Order of two Bloch levels at X in a face-centred cubic lattice with space group F23

A particle in the infinite continuum has H = −∇² + V, with

V = −2 C₁ − 0.6 C₂ − 0.2 C₃
C₁ = cos x cos y cos z
C₂ = sin 3x sin y sin z + cyclic
C₃ = cos(4x + 2y) + cos(4x − 2y) + cyclic

Lengths are in units of a/2π and energies of (2πħ/a)²/2m, for a cube of side a. Reciprocal vectors G = (h, j, l) have integer entries that are all even or all odd, and |G|² = h² + j² + l².

At Bloch vector k = (1, 0, 0), sector A is odd under (x, y, z) → (−x, −y, z) and (−x, y, −z). Sector B is even under (−x, −y, z) and (−x, y, −z). Bound their lowest levels, E_A and E_B, and Δ = E_B − E_A. “+ cyclic” adds the two images, under x → y → z → x, of all the terms before it in its sum.

Bounds are rounded outwards (lower ones down, upper ones up), and each term in a sum's upper bound is rounded up. Percentages and bounds on Δ come from the printed numbers.

Term by term V ≥ −(2×1 + 0.6×3 + 0.2×6) = −5, and subdividing the cell proves V ≥ v = −3.21.

Sector A has symmetrized waves of kinetic energy 1, 2, 5, …, of which 13 are needed.

function | kinetic energy t | mean square
f₁ = sin x | 1 | 1/2
f₂ = cos 2x sin y sin z | 6 | 1/8
f₃ = sin 2x cos y cos z | 6 | 1/8
f₄ = sin 3y sin z | 10 | 1/4
f₅ = sin y sin 3z | 10 | 1/4
f₆ = sin 3x cos 2y | 13 | 1/4
f₇ = cos 2x sin 3y sin z | 14 | 1/8
f₈ = cos 2x sin y sin 3z | 14 | 1/8
f₉ = sin x cos 4z | 17 | 1/4
f₁₀ = cos 4x sin y sin z | 18 | 1/8
f₁₁ = sin x cos 4y cos 2z | 21 | 1/8
f₁₂ = sin 3x cos 4z | 25 | 1/4
f₁₃ = sin 5x cos 2y | 29 | 1/4

C₁f₁ = (1/2) f₃
C₂f₁ = (1/2) f₂ + (1/2) f₄ + (1/2) f₅ − (1/2) f₇ − (1/2) f₈ − (1/2) f₁₀
C₃f₁ = −f₆ − f₉ + 2 f₁₁ + f₁₂ + f₁₃
Vf₁ = −0.3 f₂ − f₃ − 0.3 f₄ − 0.3 f₅ + 0.2 f₆ + 0.3 f₇ + 0.3 f₈ + 0.2 f₉ + 0.3 f₁₀ − 0.4 f₁₁ − 0.2 f₁₂ − 0.2 f₁₃

So f₁ has energy θ = 1, and squared couplings (after normalization) w₂ = 0.3²/4 = 0.0225, w₃ = 1²/4 = 0.25, w₄ = 0.3²/2 = 0.045, w₅ = 0.3²/2 = 0.045, w₆ = 0.2²/2 = 0.02, w₇ = 0.3²/4 = 0.0225, w₈ = 0.3²/4 = 0.0225, w₉ = 0.2²/2 = 0.02, w₁₀ = 0.3²/4 = 0.0225, w₁₁ = 0.4²/4 = 0.04, w₁₂ = 0.2²/2 = 0.02 and w₁₃ = 0.2²/2 = 0.02. W = V − v is nonnegative with mean 3.21 in f₁, so Cauchy–Schwarz gives W ≥ |Wf₁⟩⟨Wf₁|/⟨f₁, Wf₁⟩ (Aronszajn). This rank-one term lifts the lowest level of −∇² + v from −2.21 to at least E, for any E between that and the next level, −1.21, at which Σ w/(t + v − E) ≤ 3.21²/(E + 2.21) − 3.21. At E = −1.22 the left side is 0.2725/4.01 + 0.09/8.01 + 0.02/11.01 + 0.045/12.01 + 0.02/15.01 + 0.0225/16.01 + 0.04/19.01 + 0.02/23.01 + 0.02/27.01 ≤ 0.068 + 0.012 + 0.002 + 0.004 + 0.002 + 0.002 + 0.003 + 0.001 + 0.001 = 0.095 and the right is at least 7.198, so E_A ≥ −1.22. V averages 0.1 in f₃, so f₁ + u f₃ has energy (1 − 0.5 u + 1.525 u²)/(1 + 0.25 u²), and u = 0.19 gives E_A ≤ 0.96.

Sector B starts at t = 1, 2, 5, …, of which twelve are needed.

function | t | mean square
g₁ = cos x | 1 | 1/2
g₂ = cos y cos z | 2 | 1/4
g₃ = cos 2x cos y cos z | 6 | 1/8
g₄ = sin 2x sin y sin z | 6 | 1/8
g₅ = cos 3x cos 2y | 13 | 1/4
g₆ = sin 2x sin 3y sin z | 14 | 1/8
g₇ = sin 2x sin y sin 3z | 14 | 1/8
g₈ = cos x cos 4z | 17 | 1/4
g₉ = sin 4x sin y sin z | 18 | 1/8
g₁₀ = cos x cos 4y cos 2z | 21 | 1/8
g₁₁ = cos 3x cos 4z | 25 | 1/4
g₁₂ = cos 5x cos 2y | 29 | 1/4

C₁g₁ = (1/2) g₂ + (1/2) g₃
C₂g₁ = (1/2) g₄ + (1/2) g₆ + (1/2) g₇ + (1/2) g₉
C₃g₁ = g₅ + g₈ + 2 g₁₀ + g₁₁ + g₁₂
Vg₁ = −g₂ − g₃ − 0.3 g₄ − 0.2 g₅ − 0.3 g₆ − 0.3 g₇ − 0.2 g₈ − 0.3 g₉ − 0.4 g₁₀ − 0.2 g₁₁ − 0.2 g₁₂

Here θ = 1, and w₂ = 1²/2 = 0.5, w₃ = 1²/4 = 0.25, w₄ = 0.3²/4 = 0.0225, w₅ = 0.2²/2 = 0.02, w₆ = 0.3²/4 = 0.0225, w₇ = 0.3²/4 = 0.0225, w₈ = 0.2²/2 = 0.02, w₉ = 0.3²/4 = 0.0225, w₁₀ = 0.4²/4 = 0.04, w₁₁ = 0.2²/2 = 0.02 and w₁₂ = 0.2²/2 = 0.02. Now W has mean 3.21, and E = −1.28 lies between −2.21 and −1.21. The sum is 0.5/0.07 + 0.2725/4.07 + 0.02/11.07 + 0.045/12.07 + 0.02/15.07 + 0.0225/16.07 + 0.04/19.07 + 0.02/23.07 + 0.02/27.07 ≤ 7.143 + 0.067 + 0.002 + 0.004 + 0.002 + 0.002 + 0.003 + 0.001 + 0.001 = 7.225, against 3.21²/0.93 − 3.21 ≥ 7.869, so E_B ≥ −1.28. V averages 0 in g₂, so g₁ + u g₂ has energy (1 − u + u²)/(1 + 0.5 u²), and u = 0.73 gives E_B ≤ 0.64.

So far −2.24 ≤ Δ ≤ 1.86, which leaves the order open. Now let P project on a sector's n functions of least kinetic energy, listed above or not. Ritz's upper bound ignores the rest. Schur's lower bound keeps the couplings to them, but lowers V to −3.21 among them. Aronszajn's lowers W = V + 3.21 ≥ 0 to WP(PWP)⁻¹PW, and also bounds the second level, which Temple's inequality needs.

sector | n | Ritz (upper) | Schur | Aronszajn | Temple | (upper − best lower)/splitting | time
A | 1 | 1.00 | −1.22 | −1.22 | no bound | 578% | 5 ms
A | 4 | 1.00 | 0.82 | 0.83 | 0.39 | 44% | 5 ms
A | 9 | 0.947 | 0.918 | 0.918 | 0.683 | 7.6% | 8 ms
A | 21 | 0.9313 | 0.9259 | 0.9259 | 0.8366 | 1.4% | 9 ms
A | 49 | 0.926783 | 0.926748 | 0.926748 | 0.925597 | 0.0091% | 18 ms
A | 113 | 0.92675194 | 0.92675130 | 0.92675130 | 0.92671495 | 0.00017% | 51 ms
B | 1 | 1.00 | −1.43 | −1.28 | −17.84 | 594% | 5 ms
B | 4 | 0.61 | 0.47 | 0.48 | 0.30 | 34% | 6 ms
B | 9 | 0.557 | 0.539 | 0.540 | 0.428 | 4.4% | 6 ms
B | 21 | 0.5481 | 0.5420 | 0.5421 | 0.4804 | 1.6% | 8 ms
B | 49 | 0.54299 | 0.54285 | 0.54285 | 0.54042 | 0.036% | 17 ms
B | 113 | 0.54286304 | 0.54286243 | 0.54286243 | 0.54284051 | 0.00016% | 48 ms

Hence −0.38388951 ≤ Δ ≤ −0.38388826, and B is lower. Among all the levels at this k (uncertified), E_A is band 2 and E_B is band 1.

First-order perturbation theory gives Δ = 0, missing the splitting. Second order gives 1 − 0.2725/5 − 0.09/9 − 0.02/12 − 0.045/13 − 0.02/16 − 0.0225/17 − 0.04/20 − 0.02/24 − 0.02/28 ≈ 0.92425 for A, which is provably too low, by about 0.65% of |Δ|. For B it gives 1 − 0.5/1 − 0.2725/5 − 0.02/12 − 0.045/13 − 0.02/16 − 0.0225/17 − 0.04/20 − 0.02/24 − 0.02/28 ≈ 0.43425, which is provably too low, by about 28% of |Δ|.

Against E_B ≈ 0.54286, at n = 9 the Ritz value, 0.55601, is 0.01315 too high and the Schur bound, 0.53998, is 0.00288 too low. The omitted part of the state has mean kinetic energy 16 and mean potential −0.8 (uncertified), where the bound assumes −3.21. Giving every omitted function the least of their kinetic energies, 10, makes the Schur bound 0.52295, which multiplies its error by 6.9. Using the floor −5 instead makes the Schur bound 0.53683, which multiplies its error by 2.1.